# A lower bound on the energy of every unrestricted Hartree–Fock determinant with a given spin projection: one N–H σ bond and one unpaired electron of the radical [NH2][Al][F] with its Al–F bond stretched to 2.45 Å

The radical AlFH₂N (SMILES [NH2][Al][F]), with its Al–F bond stretched from 1.67 to 2.45 Å. Bond lengths in Å: N–H4 1.01. We keep 3 electrons in 3 localized ROHF/def2-SVP orbitals of the doublet, and freeze the other 28. Filled in the mean field: 1 = σ(N–H4). Half filled: 2 = sp(Al). Empty: 3 = σ*(N–H4).

H = Σ h_pq E_pq + ½ Σ (pq|rs) (E_pq E_rs − δ_qr E_ps), where E_pq = a†_p↑ a_q↑ + a†_p↓ a_q↓. It is defined by these rounded integrals, in units of 5 millihartree, with h_pq = h_qp and (pq|rs) = (qp|rs) = (rs|pq). Any others are zero.
h11 = −356, h22 = −151, h33 = −157, h12 = −4, h13 = −16, h23 = 5
(11|11) = 152, (11|22) = 39, (11|33) = 135, (22|22) = 76, (22|33) = 38, (33|33) = 134
(12|12) = 1, (13|13) = 33, (23|23) = 1
(11|12) = 6, (11|13) = 11, (11|23) = −3, (22|12) = −3, (22|13) = 5, (22|23) = 2, (33|12) = 6, (33|13) = 3, (33|23) = −3
(12|13) = −1, (13|23) = 3

Proved bounds are rounded outwards, and the gaps between them come from the printed numbers. Means, estimates and other approximate numbers below are rounded one at a time, so a list of them can miss its exact total in the last digit, and one that shows as zero may just be small.

Let E be the lowest energy of any single determinant with two up and one down electron, whose orbitals are real combinations of these and may differ between the spins. A self-consistent field calculation finds only a stationary point. The aim is to prove how far below it the global minimum can be.

## The energy as a quadratic polynomial

A determinant is described by a density matrix γ for each spin, which is symmetric, has γ² = γ, and has the number of electrons as its trace. The mean-field determinant |2↑0⟩ has the energy −634. If δ↑ and δ↓ are the changes in γ from it, and δ is their sum, the energy changes by exactly
Σ_σ tr F_σ δ_σ + ½ Σ (pq|rs) δ_pq δ_rs − ½ Σ_σ Σ (pr|qs) δ_σpq δ_σrs.
Its Fock matrix F_σpq = h_pq + Σ (pq|rs)(γ↑ + γ↓)_rs − Σ (pr|qs) γ_σrs is
for spin up: F11 = −166, F22 = −74, F33 = 117, F12 = 2
for spin down: F11 = −165, F22 = 2, F33 = 118, F12 = −1, F23 = 2
The exchange term makes this polynomial non-convex. But we may add Σ_σ tr Λ_σ (γ_σ² − γ_σ) for any symmetric matrices Λ, as that is zero for every determinant. It adds tr Λ δ² to the quadratic part. If that makes it positive definite, completing the square gives a lower bound. We settle for the first such bound that comes within 2 millihartree of our upper bound, if one does.

## The natural multipliers

To cancel the linear terms among the filled orbitals and among the empty ones, take Λ = γ (μ − F) γ + (1 − γ)(F − μ)(1 − γ), where μ is free because the trace of δ_σ is zero. That leaves only the elements of F between filled and empty orbitals, which vanish at a stationary point. Choose μ to make the quadratic part as positive as possible:
for spin up, μ = 42: Λ11 = 208, Λ22 = 116, Λ33 = 75, Λ12 = −2
for spin down, μ = −76: Λ11 = 89, Λ22 = 78, Λ33 = 194, Λ23 = 2

Two kinds of change are most likely to make the quadratic part negative, because they move the two spins oppositely and so cost no Coulomb energy. Let Δ = F_aa − F_ii, averaged over the spins that move. Rotating a filled orbital i towards an empty one a, with δ↑_ia = −δ↓_ia = x, gives 2x² (Δ − (ii|aa) − (ia|ia)). Moving occupation, with δ↑_aa = −δ↑_ii = −δ↓_aa = δ↓_ii = x, gives 2x² (Δ − ½ (ii|ii) − ½ (aa|aa) + (ia|ia)). When only one spin can move, either kind gives x² (Δ − (ii|aa) + (ia|ia)).

| i → a | Δ | bracket for rotating | bracket for moving occupation |
| --- | --- | --- | --- |
| 1 → 2, down only | 167 | 129 | 129 |
| 1 → 3 | 283 | 115 | 173 |
| 2 → 3, up only | 191 | 154 | 154 |

An exact Cholesky factorization shows that the quadratic part is positive definite on traceless δ↑ and δ↓. Its lowest eigenvalue, for tr δ↑² + tr δ↓² = 1, is about 36. Completing the square on the linear terms that remain puts the polynomial's minimum at most 0.01 below −634, so E ≥ −634.01.

Going downhill numerically from 40 random starts gets only about 0.0078 below the mean field, so we keep the mean-field determinant.

## What correlation adds

Let E′ be the lowest energy of any state of 3 electrons.

H is small enough to diagonalize numerically, so we use the ground state and its energy to choose a short trial state, allowing up to six configurations and 20 determinants in all. For an upper bound, mix these configurations, where |2↑0⟩ means a†_1↑ a†_1↓ a†_2↑ acting on the vacuum, and so on:
φ1 = |2↑0⟩
φ2 = |0↑2⟩
The determinant |2↑0⟩ has the energy −2·356 − 151 + 152 + 2·39 − 1 = −634. By the Slater–Condon rules, the lower triangle of ⟨φi|H + 634|φj⟩ is
φ1: 0
φ2: 33, 378
Take ψ′ = 10 φ1 − φ2. Then ⟨ψ′|H + 634|ψ′⟩ = −282 and ⟨ψ′|ψ′⟩ = 101, so E′ ≤ −634 − 282/101 ≤ −636.79.

So no such determinant comes within 2.78 of the true energy.

## Result

So −634.01 ≤ E ≤ −634.00 is proved for this Hamiltonian. No such determinant is more than 0.01 below the mean-field one.

# The same method for 2 electrons in 4 orbitals of nitrous oxide

Nitrous oxide (N₂O, SMILES [N-]=[N+]=O, with its heavy atoms numbered from the left). Bond lengths in Å: N1–N2 1.10; N2–O 1.15. We keep 2 electrons in 4 localized RHF/cc-pVDZ orbitals, and freeze the other 20. Filled in the mean field: 1 = π(N1–N2). Empty: 2 = π*(N1–N2–O), 3 = outer π(N1–N2), 4 = outer π′(N1–N2). Outer orbitals lie beyond the valence shells.

H = Σ h_pq E_pq + ½ Σ (pq|rs) (E_pq E_rs − δ_qr E_ps), where E_pq = a†_p↑ a_q↑ + a†_p↓ a_q↓. It is defined by these rounded integrals, in millihartree, with h_pq = h_qp and (pq|rs) = (qp|rs) = (rs|pq). Any others are zero.
h11 = −1261, h22 = −721, h33 = 9, h44 = 315, h12 = 9, h13 = 115, h14 = −16, h23 = −24, h24 = 7, h34 = 42
(11|11) = 587, (11|22) = 552, (11|33) = 476, (11|44) = 436, (22|22) = 562, (22|33) = 446, (22|44) = 436, (33|33) = 432, (33|44) = 377, (44|44) = 386
(12|12) = 155, (13|13) = 75, (14|14) = 41, (23|23) = 50, (24|24) = 70, (34|34) = 79
(11|12) = −9, (11|13) = −115, (11|14) = 16, (11|23) = −19, (11|24) = −114, (11|34) = −5, (22|12) = −22, (22|13) = −113, (22|14) = 20, (22|23) = −16, (22|24) = −104, (22|34) = −11, (33|12) = 37, (33|13) = −71, (33|14) = −2, (33|23) = −28, (33|24) = −70, (33|34) = 27, (44|12) = −36, (44|13) = −56, (44|14) = 16, (44|23) = 1, (44|24) = −57, (44|34) = −25
(12|13) = −7, (12|14) = −50, (12|23) = −63, (12|24) = 17, (12|34) = 97, (13|14) = −3, (13|23) = 21, (13|24) = 63, (13|34) = −7, (14|23) = 40, (14|24) = −17, (14|34) = −20, (23|24) = 3, (23|34) = −32, (24|34) = 8

Let E be the lowest energy of any single determinant with one up and one down electron, whose orbitals are real combinations of these and may differ between the spins.

## The energy as a quadratic polynomial

The mean-field determinant |2000⟩ has the energy −1935.
Its Fock matrix F_σpq = h_pq + Σ (pq|rs)(γ↑ + γ↓)_rs − Σ (pr|qs) γ_σrs is
for both spins: F11 = −674, F22 = 228, F33 = 886, F44 = 1146, F23 = −55, F24 = −171, F34 = 35

## The natural multipliers

Choose μ to make the quadratic part as positive as possible:
for both spins, μ = −676: Λ11 = −2, Λ22 = 904, Λ33 = 1562, Λ44 = 1822, Λ23 = −55, Λ24 = −171, Λ34 = 35

| i → a | Δ | bracket for rotating | bracket for moving occupation |
| --- | --- | --- | --- |
| 1 → 2 | 902 | 195 | 482.5 |
| 1 → 3 | 1560 | 1009 | 1125.5 |
| 1 → 4 | 1820 | 1343 | 1374.5 |

An exact Cholesky factorization shows that the quadratic part is positive definite on traceless δ↑ and δ↓. Its lowest eigenvalue, for tr δ↑² + tr δ↓² = 1, is about 86. There is no linear term, so E ≥ −1935.0.

## What correlation adds

Let E′ be the lowest energy of any state of 2 electrons.

H is small enough to diagonalize numerically, so we use the ground state and its energy to choose a short trial state, allowing up to six configurations and 20 determinants in all. For an upper bound, mix these configurations, where |2000⟩ means a†_1↑ a†_1↓ acting on the vacuum, and so on:
φ1 = |2000⟩
φ2 = |0200⟩
φ3 = |0020⟩
The determinant |2000⟩ has the energy −2·1261 + 587 = −1935. By the Slater–Condon rules, the lower triangle of ⟨φi|H + 1935|φj⟩ is
φ1: 0
φ2: 155, 1055
φ3: 75, 50, 2385
Take ψ′ = 50 φ1 − 7 φ2 − φ3. Then ⟨ψ′|H + 1935|ψ′⟩ = −61220 and ⟨ψ′|ψ′⟩ = 2550, so E′ ≤ −1935 − 61220/2550 ≤ −1959.0.

So no such determinant comes within 24 of the true energy.

## Result

So it is proved that E = −1935 exactly: the mean-field determinant is the global minimum.

# The same method for 4 electrons in 5 orbitals of TiFO⁻ with its Ti–F bond stretched to 3.00 Å

TiFO⁻, bent to 120°, with its Ti–F bond stretched from 1.87 to 3.00 Å. Bond lengths in Å: Ti–O 1.64. We keep 4 electrons in 5 localized ROHF/def2-SVP orbitals of the triplet, and freeze the other 36. Filled in the mean field: 1 = π(Ti–O). Half filled: 2 = d(Ti), 3 = s(Ti). Empty: 4 = d′(Ti), 5 = π*(Ti–O).

H = Σ h_pq E_pq + ½ Σ (pq|rs) (E_pq E_rs − δ_qr E_ps), where E_pq = a†_p↑ a_q↑ + a†_p↓ a_q↓. It is defined by these rounded integrals, in units of 10 millihartree, with h_pq = h_qp and (pq|rs) = (qp|rs) = (rs|pq). Any others are zero.
h11 = −144, h22 = −124, h33 = −85, h44 = −122, h55 = −117, h13 = 2, h15 = −1, h35 = 7, h45 = −1
(11|11) = 64, (11|22) = 32, (11|33) = 22, (11|44) = 32, (11|55) = 39, (22|22) = 68, (22|33) = 33, (22|44) = 63, (22|55) = 56, (33|33) = 30, (33|44) = 33, (33|55) = 31, (44|44) = 63, (44|55) = 55, (55|55) = 56
(15|15) = 8, (23|23) = 1, (24|24) = 1, (25|25) = 2, (34|34) = 1, (35|35) = 1, (45|45) = 2
(11|15) = −11, (11|35) = −2, (22|13) = −2, (22|15) = 9, (22|35) = −5, (33|15) = 4, (33|34) = −1, (33|35) = −2, (44|13) = −2, (44|15) = 8, (44|35) = −4, (55|13) = −1, (55|15) = 6, (55|35) = −5
(12|25) = 1, (14|45) = 1, (15|35) = −1

Let E be the lowest energy of any single determinant with three up and one down electron, whose orbitals are real combinations of these and may differ between the spins.

## The energy as a quadratic polynomial

The mean-field determinant |2↑↑00⟩ has the energy −293.
Its Fock matrix F_σpq = h_pq + Σ (pq|rs)(γ↑ + γ↓)_rs − Σ (pr|qs) γ_σrs is
for spin up: F11 = −26, F22 = −28, F33 = −9, F44 = 36, F55 = 37, F35 = −2, F45 = −1
for spin down: F11 = −26, F22 = 41, F33 = 22, F44 = 38, F55 = 40, F15 = 1, F34 = −1, F35 = −4, F45 = −1

## The natural multipliers

Choose μ to make the quadratic part as positive as possible:
for spin up, μ = 8: Λ11 = 34, Λ22 = 36, Λ33 = 17, Λ44 = 28, Λ55 = 29, Λ45 = −1
for spin down, μ = 10: Λ11 = 36, Λ22 = 31, Λ33 = 12, Λ44 = 28, Λ55 = 30, Λ34 = −1, Λ35 = −4, Λ45 = −1

| i → a | Δ | bracket for rotating | bracket for moving occupation |
| --- | --- | --- | --- |
| 1 → 2, down only | 67 | 35 | 35 |
| 1 → 3, down only | 48 | 26 | 26 |
| 1 → 4 | 63 | 31 | −0.5 |
| 1 → 5 | 64.5 | 17.5 | 12.5 |
| 2 → 4, up only | 64 | 2 | 2 |
| 2 → 5, up only | 65 | 11 | 11 |
| 3 → 4, up only | 45 | 13 | 13 |
| 3 → 5, up only | 46 | 16 | 16 |

Here the quadratic part isn't positive. Its lowest eigenvalue, for tr δ↑² + tr δ↓² = 1, is about −3.4. For example, with the nonzero elements
δ↑11 = 1, δ↑55 = −1, δ↑15 = −1, δ↑45 = −1, δ↓11 = −1, δ↓44 = 1, δ↓15 = 1, δ↓45 = 1
it is −10. Either there is a lower determinant, or these multipliers are too weak to show that there isn't.

## A lower determinant

Going downhill numerically from 40 random starts, and keeping the lowest result, leads to these orbitals, as unnormalized combinations of orbitals 1 to 5:
for spin up: (1, 0, 0, 0, 0.01), (0, 1, 0, 0, 0) and (0, 0, 1, 0.01, 0.12)
for spin down: (1, 0, 0, 0, −0.03)
Its occupations are about (2.00, 1.00, 0.99, 0.00, 0.02), and its mean of S² is about 2.00. Evaluating its energy exactly gives E ≤ −293.26, which is about 0.26 below the mean field.

Its Fock matrix, which the working uses unrounded, has these elements, apart from any that round to zero:
for spin up: F11 = −25.7, F22 = −29.2, F33 = −8.7, F44 = 35, F55 = 36.2, F13 = −0.4, F15 = −0.8, F34 = −0.3, F35 = −5.5, F45 = −1
for spin down: F11 = −26.4, F22 = 39.9, F33 = 21.4, F44 = 37.1, F55 = 39.3, F13 = −0.1, F15 = 1.9, F34 = −1, F35 = −3.8, F45 = −1

With the same rule for Λ about this determinant, the best choice is μ = 7 for spin up and μ = 9 for spin down.

The quadratic part's lowest eigenvalue is then about −3.8, which isn't enough.

## Using the limits on the occupations

So far nothing says directly that each occupation lies between 0 and 1. The term (pp|pp) δ↑_pp δ↓_pp can then be negative even for a filled or an empty orbital, by taking one spin's occupation outside that range. But γ↑_pp γ↓_pp and (1 − γ↑_pp)(1 − γ↓_pp) are nonnegative, so we may subtract multiples of them, which cancels part of that term. Tuning for the most positive quadratic part, with a penalty on large multiples, and then rounding, subtract
31(1 − γ↑11)(1 − γ↓11) + 2 γ↑44 γ↓44

Use the same rule for Λ. Choose μ to make the quadratic part as positive as possible, and round:
for spin up, μ = 4: Λ11 = 29.7, Λ22 = 33.2, Λ33 = 13.7, Λ44 = 31, Λ55 = 32.6, Λ13 = 0.5, Λ34 = −0.1, Λ35 = −2.3, Λ45 = −1
for spin down, μ = −1: Λ11 = 25.5, Λ22 = 40.9, Λ33 = 22.4, Λ44 = 38.1, Λ55 = 40.3, Λ13 = −0.1, Λ15 = 0.4, Λ34 = −1, Λ35 = −3.8, Λ45 = −1

An exact Cholesky factorization shows that the quadratic part is positive definite on traceless δ↑ and δ↓. Its lowest eigenvalue, for tr δ↑² + tr δ↓² = 1, is about 0.82. Completing the square on the linear terms that remain puts the polynomial's minimum at most 0.02 below −293.26, so E ≥ −293.28.

## What correlation adds

Let E′ be the lowest energy of any state of 4 electrons.

H is small enough to diagonalize numerically, so we use the ground state and its energy to choose a short trial state, allowing up to six configurations and 20 determinants in all. For an upper bound, mix these configurations, where |2↑↑00⟩ means a†_1↑ a†_1↓ a†_2↑ a†_3↑ acting on the vacuum, and so on:
φ1 = |2↑↑00⟩
φ2 = |0↑↑02⟩
φ3 = |2↑00↑⟩
φ4 = |↑↓↑0↑⟩ − |↓↑↑0↑⟩
The determinant |2↑↑00⟩ has the energy −2·144 − 124 − 85 + 64 + 2·32 + 2·22 + 33 − 1 = −293. By the Slater–Condon rules, the lower triangle of ⟨φi|H + 293|φj⟩ is
φ1: 0
φ2: 8, 109
φ3: −2, 0, 16
φ4: −1, 19, 0, 59
Take ψ′ = 50 φ1 − 4 φ2 + 6 φ3 + 2 φ4. Then ⟨ψ′|H + 293|ψ′⟩ = −2348 and ⟨ψ′|ψ′⟩ = 2560, so E′ ≤ −293 − 2348/2560 ≤ −293.91.

So no such determinant comes within 0.63 of the true energy.

## Result

So −293.28 ≤ E ≤ −293.26 is proved for this Hamiltonian. No such determinant is more than 0.02 below the one that was found.

# The same method for 5 electrons in 5 orbitals of SiCl at 2.85 Å

SiCl, with its nuclei 2.85 Å apart along z. We keep 5 electrons in 5 localized ROHF/cc-pVDZ orbitals of the doublet, and freeze the other 26. Filled in the mean field: 1 = σ(Si–Cl), 2 = py(Cl). Half filled: 3 = px(Si). Empty: 4 = py(Si), 5 = σ*(Si–Cl).

H = Σ h_pq E_pq + ½ Σ (pq|rs) (E_pq E_rs − δ_qr E_ps), where E_pq = a†_p↑ a_q↑ + a†_p↓ a_q↓. It is defined by these rounded integrals, in units of 10 millihartree, with h_pq = h_qp and (pq|rs) = (qp|rs) = (rs|pq). Any others are zero.
h11 = −196, h22 = −187, h33 = −114, h44 = −115, h55 = −132, h15 = 22, h24 = 7
(11|11) = 48, (11|22) = 42, (11|33) = 22, (11|44) = 23, (11|55) = 31, (22|22) = 50, (22|33) = 17, (22|44) = 18, (22|55) = 25, (33|33) = 37, (33|44) = 33, (33|55) = 31, (44|44) = 37, (44|55) = 31, (55|55) = 34
(12|12) = 3, (15|15) = 7, (24|24) = 1, (25|25) = 1, (34|34) = 2, (35|35) = 2, (45|45) = 2
(11|15) = −8, (11|24) = −2, (22|15) = −10, (22|24) = −4, (33|15) = 5, (33|24) = 2, (44|15) = 5, (44|24) = 2, (55|15) = 3, (55|24) = 1
(12|25) = −1, (12|45) = 1, (13|35) = 1, (14|45) = 1, (15|24) = 2

Let E be the lowest energy of any single determinant with three up and two down electrons, whose orbitals are real combinations of these and may differ between the spins.

## The energy as a quadratic polynomial

The mean-field determinant |22↑00⟩ has the energy −542.
Its Fock matrix F_σpq = h_pq + Σ (pq|rs)(γ↑ + γ↓)_rs − Σ (pr|qs) γ_σrs is
for spin up: F11 = −45, F22 = −39, F33 = −36, F44 = −3, F55 = 1, F15 = −1, F24 = 1
for spin down: F11 = −45, F22 = −39, F33 = 1, F44 = −1, F55 = 3, F24 = 1

## The natural multipliers

Choose μ to make the quadratic part as positive as possible:
for spin up, μ = −17: Λ11 = 28, Λ22 = 22, Λ33 = 19, Λ44 = 14, Λ55 = 18
for spin down, μ = −16: Λ11 = 29, Λ22 = 23, Λ33 = 17, Λ44 = 15, Λ55 = 19

| i → a | Δ | bracket for rotating | bracket for moving occupation |
| --- | --- | --- | --- |
| 1 → 3, down only | 46 | 24 | 24 |
| 1 → 4 | 43 | 20 | 0.5 |
| 1 → 5 | 47 | 9 | 13 |
| 2 → 3, down only | 40 | 23 | 23 |
| 2 → 4 | 37 | 18 | −5.5 |
| 2 → 5 | 41 | 15 | 0 |
| 3 → 4, up only | 33 | 2 | 2 |
| 3 → 5, up only | 37 | 8 | 8 |

Here the quadratic part isn't positive. Its lowest eigenvalue, for tr δ↑² + tr δ↓² = 1, is about −4.4. For example, with the nonzero elements
δ↑11 = −1, δ↑22 = −1, δ↑44 = 1, δ↑55 = 1, δ↑15 = 1, δ↓11 = 1, δ↓22 = 1, δ↓44 = −1, δ↓55 = −1, δ↓15 = −1
it is −27. Either there is a lower determinant, or these multipliers are too weak to show that there isn't.

## A lower determinant

Going downhill numerically from 40 random starts, and keeping the lowest result, leads to these orbitals, as unnormalized combinations of orbitals 1 to 5:
for spin up: (1, 0, 0, 0, 0.09), (0, 1, 0, −0.05, 0) and (0, 0, 1, 0, 0)
for spin down: (1, 0, 0, 0, −0.04) and (0, 1, 0, −0.05, 0)
Its occupations are about (1.99, 2.00, 1.00, 0.00, 0.01), and its mean of S² is about 0.77. Evaluating its energy exactly gives E ≤ −542.19, which is about 0.19 below the mean field.

Its Fock matrix, which the working uses unrounded, has these elements, apart from any that round to zero:
for spin up: F11 = −43.9, F22 = −39.6, F33 = −35.9, F44 = −2.8, F55 = 0.4, F15 = −4, F24 = 1.9
for spin down: F11 = −46.2, F22 = −39.9, F33 = 1.3, F44 = −0.5, F55 = 3.3, F15 = 2, F24 = 2

With the same rule for Λ about this determinant, the best choice is μ = −18 for spin up and μ = −16 for spin down.

The quadratic part's lowest eigenvalue is then about −4.0, which isn't enough.

## Using the limits on the occupations

Tuning for the most positive quadratic part, with a penalty on large multiples, and then rounding, subtract
18(1 − γ↑11)(1 − γ↓11) + 11(1 − γ↑22)(1 − γ↓22) + 8 γ↑44 γ↓44

With the same rule for Λ about this determinant, the best choice is μ = −17 for spin up and μ = −16 for spin down.

The quadratic part's lowest eigenvalue is then about −1.1, which isn't enough.

## Tuning all the multipliers

Large enough multipliers always make the quadratic part positive, but they leave a linear term, and completing the square then costs something. Tuning all the multipliers numerically for the best bound, with a safety margin so that the quadratic part stays positive when they are rounded, gives
for spin up: Λ11 = 27.4, Λ22 = 21.7, Λ33 = 17, Λ44 = 16.3, Λ55 = 19.3, Λ15 = −3.6, Λ24 = 0.6
for spin down: Λ11 = 27.6, Λ22 = 21.4, Λ33 = 20.6, Λ44 = 19.3, Λ55 = 23.1, Λ15 = −4.1, Λ24 = −0.4
and, in place of any earlier ones, the nonnegative products to subtract are 8.3(1 − γ↑11)(1 − γ↓11) + 17.8(1 − γ↑22)(1 − γ↓22) + 1.6 γ↑44 γ↓44 + 0.8 γ↑55 γ↓55.

An exact Cholesky factorization shows that the quadratic part is positive definite on traceless δ↑ and δ↓. Its lowest eigenvalue, for tr δ↑² + tr δ↓² = 1, is about 0.13. Completing the square on the linear terms that remain puts the polynomial's minimum at most 0.07 below −542.19, so E ≥ −542.26.

## What correlation adds

Let E′ be the lowest energy of any state of 5 electrons.

H is small enough to diagonalize numerically, so we use the ground state and its energy to choose a short trial state, allowing up to six configurations and 20 determinants in all. For an upper bound, mix these configurations, where |↑2↓0↑⟩ means a†_1↑ a†_2↑ a†_2↓ a†_3↓ a†_5↑ acting on the vacuum, and so on:
φ1 = |22↑00⟩
φ2 = |02↑02⟩
φ3 = |↑2↑0↓⟩ + |↑2↓0↑⟩ − 2|↓2↑0↑⟩
φ4 = |↑↑↑↓↓⟩ − |↑↓↑↑↓⟩ − |↓↑↑↓↑⟩ + |↓↓↑↑↑⟩
φ5 = |0↑↑↓2⟩ − |0↓↑↑2⟩
The determinant |22↑00⟩ has the energy −2·196 − 2·187 − 114 + 48 + 50 + 4·42 + 2·22 + 2·17 − 2·3 = −542. By the Slater–Condon rules, the lower triangle of ⟨φi|H + 542|φj⟩ is
φ1: 0
φ2: 7, 66
φ3: 3, −33, 153
φ4: 8, 6, −24, 296
φ5: 0, −14, 12, −98, 266
Take ψ′ = 50 φ1 − 6 φ2 − 2 φ3 − 2 φ4 − φ5. Then ⟨ψ′|H + 542|ψ′⟩ = −3314 and ⟨ψ′|ψ′⟩ = 2578, so E′ ≤ −542 − 3314/2578 ≤ −543.28.

So no such determinant comes within 1.02 of the true energy.

## Result

So −542.26 ≤ E ≤ −542.19 is proved for this Hamiltonian. No such determinant is more than 0.07 below the one that was found.

# The same method for 5 electrons in 5 orbitals of SiCl at 4.75 Å

SiCl, with its nuclei 4.75 Å apart along z. We keep 5 electrons in 5 localized ROHF/cc-pVDZ orbitals of the doublet, and freeze the other 26. Filled in the mean field: 1 = pz(Cl), 2 = py(Cl). Half filled: 3 = px(Si). Empty: 4 = py(Si), 5 = pz(Si).

H = Σ h_pq E_pq + ½ Σ (pq|rs) (E_pq E_rs − δ_qr E_ps), where E_pq = a†_p↑ a_q↑ + a†_p↓ a_q↓. It is defined by these rounded integrals, in units of 10 millihartree, with h_pq = h_qp and (pq|rs) = (qp|rs) = (rs|pq). Any others are zero.
h11 = −162, h22 = −171, h33 = −92, h44 = −92, h55 = −103, h15 = −24, h24 = 2
(11|11) = 42, (11|22) = 41, (11|33) = 13, (11|44) = 13, (11|55) = 18, (22|22) = 51, (22|33) = 11, (22|44) = 11, (22|55) = 16, (33|33) = 38, (33|44) = 34, (33|55) = 31, (44|44) = 37, (44|55) = 31, (55|55) = 33
(12|12) = 2, (15|15) = 6, (34|34) = 2, (35|35) = 2, (45|45) = 2
(11|15) = 10, (11|24) = −1, (22|15) = 11, (22|24) = −1, (33|15) = −7, (44|15) = −7, (55|15) = −5
(12|25) = 1, (13|35) = −1, (14|45) = −1

Let E be the lowest energy of any single determinant with three up and two down electrons, whose orbitals are real combinations of these and may differ between the spins.

## The energy as a quadratic polynomial

The mean-field determinant |22↑00⟩ has the energy −457.
Its Fock matrix F_σpq = h_pq + Σ (pq|rs)(γ↑ + γ↓)_rs − Σ (pr|qs) γ_σrs is
for spin up: F11 = −27, F22 = −29, F33 = −44, F44 = −12, F55 = −12, F15 = 1, F24 = −1
for spin down: F11 = −27, F22 = −29, F33 = −6, F44 = −10, F55 = −10, F24 = −1

## The natural multipliers

Choose μ to make the quadratic part as positive as possible:
for spin up, μ = −16: Λ11 = 11, Λ22 = 13, Λ33 = 28, Λ44 = 4, Λ55 = 4
for spin down, μ = −14: Λ11 = 13, Λ22 = 15, Λ33 = 8, Λ44 = 4, Λ55 = 4

| i → a | Δ | bracket for rotating | bracket for moving occupation |
| --- | --- | --- | --- |
| 1 → 3, down only | 21 | 8 | 8 |
| 1 → 4 | 16 | 3 | −23.5 |
| 1 → 5 | 16 | −8 | −15.5 |
| 2 → 3, down only | 23 | 12 | 12 |
| 2 → 4 | 18 | 7 | −26 |
| 2 → 5 | 18 | 2 | −24 |
| 3 → 4, up only | 32 | 0 | 0 |
| 3 → 5, up only | 32 | 3 | 3 |

Here the quadratic part isn't positive. Its lowest eigenvalue, for tr δ↑² + tr δ↓² = 1, is about −15. For example, with the nonzero elements
δ↑11 = −1, δ↑22 = −1, δ↑33 = −1, δ↑44 = −1, δ↑55 = 4, δ↑15 = −1, δ↓11 = 1, δ↓22 = 1, δ↓33 = 1, δ↓44 = 1, δ↓55 = −4, δ↓15 = 1
it is −532. Either there is a lower determinant, or these multipliers are too weak to show that there isn't.

## A lower determinant

Going downhill numerically from 40 random starts, and keeping the lowest result, leads to these orbitals, as unnormalized combinations of orbitals 1 to 5:
for spin up: (1, 0, 0, −1.15, −0.89), (0, 1, 0, 2.47, 2.59) and (0, 0, 1, 0, 0)
for spin down: (1, 0, 0, 0, 0.32) and (0, 1, 0, 0, 0)
Its occupations are about (1.74, 1.19, 1.00, 0.49, 0.58), and its mean of S² is about 1.72. Evaluating its energy exactly gives E ≤ −461.25, which is about 4.25 below the mean field.

Its Fock matrix, which the working uses unrounded, has these elements, apart from any that round to zero:
for spin up: F11 = −43.1, F22 = −16.9, F33 = −28.4, F44 = −12, F55 = −14.4, F12 = −14.4, F14 = 5.5, F15 = −8.7, F24 = −1.9, F25 = −6.5, F45 = −14.2
for spin down: F11 = −49.9, F22 = −59.1, F33 = 11.8, F44 = 9.2, F55 = 3.6, F12 = 1.7, F14 = −0.9, F15 = −19.2, F24 = 0.1, F25 = 0.6, F45 = 2.2

With the same rule for Λ about this determinant, the best choice is μ = −19 for spin up and μ = −5 for spin down.

The quadratic part's lowest eigenvalue is then about −7.3, which isn't enough.

## Using the limits on the occupations

Tuning for the most positive quadratic part, with a penalty on large multiples, and then rounding, subtract
28(1 − γ↑22)(1 − γ↓22) + 5 γ↑44 γ↓44 + 3 γ↑55 γ↓55

With the same rule for Λ about this determinant, the best choice is μ = −17 for spin up and μ = −7 for spin down.

The quadratic part's lowest eigenvalue is then about −5.9, which isn't enough.

## Tuning all the multipliers

Tuning all the multipliers numerically for the best bound, with a safety margin so that the quadratic part stays positive when they are rounded, gives
for spin up: Λ11 = 24.8, Λ22 = 22.4, Λ33 = 17.5, Λ44 = 16.8, Λ55 = 18.4, Λ12 = −0.2, Λ14 = 0.1, Λ15 = 3, Λ24 = 0.2, Λ45 = 0.1
for spin down: Λ11 = 24.6, Λ22 = 22.7, Λ33 = 19.9, Λ44 = 20.3, Λ55 = 21.6, Λ12 = 0.1, Λ14 = −0.2, Λ15 = 3.2, Λ24 = −0.9, Λ25 = −0.2, Λ45 = −0.3
and, in place of any earlier ones, the nonnegative products to subtract are 4.2(1 − γ↑11)(1 − γ↓11) + 17.1(1 − γ↑22)(1 − γ↓22).

An exact Cholesky factorization shows that the quadratic part is positive definite on traceless δ↑ and δ↓. Its lowest eigenvalue, for tr δ↑² + tr δ↓² = 1, is about 0.13. Completing the square on the linear terms that remain puts the polynomial's minimum at most 5.88 below −461.25, so E ≥ −467.13.

That leaves room for a lower determinant, so we try 260 more random starts, but they do no better than the first 40.

## Result

So −467.13 ≤ E ≤ −461.25 is proved for this Hamiltonian. No such determinant is more than 5.88 below the one that was found.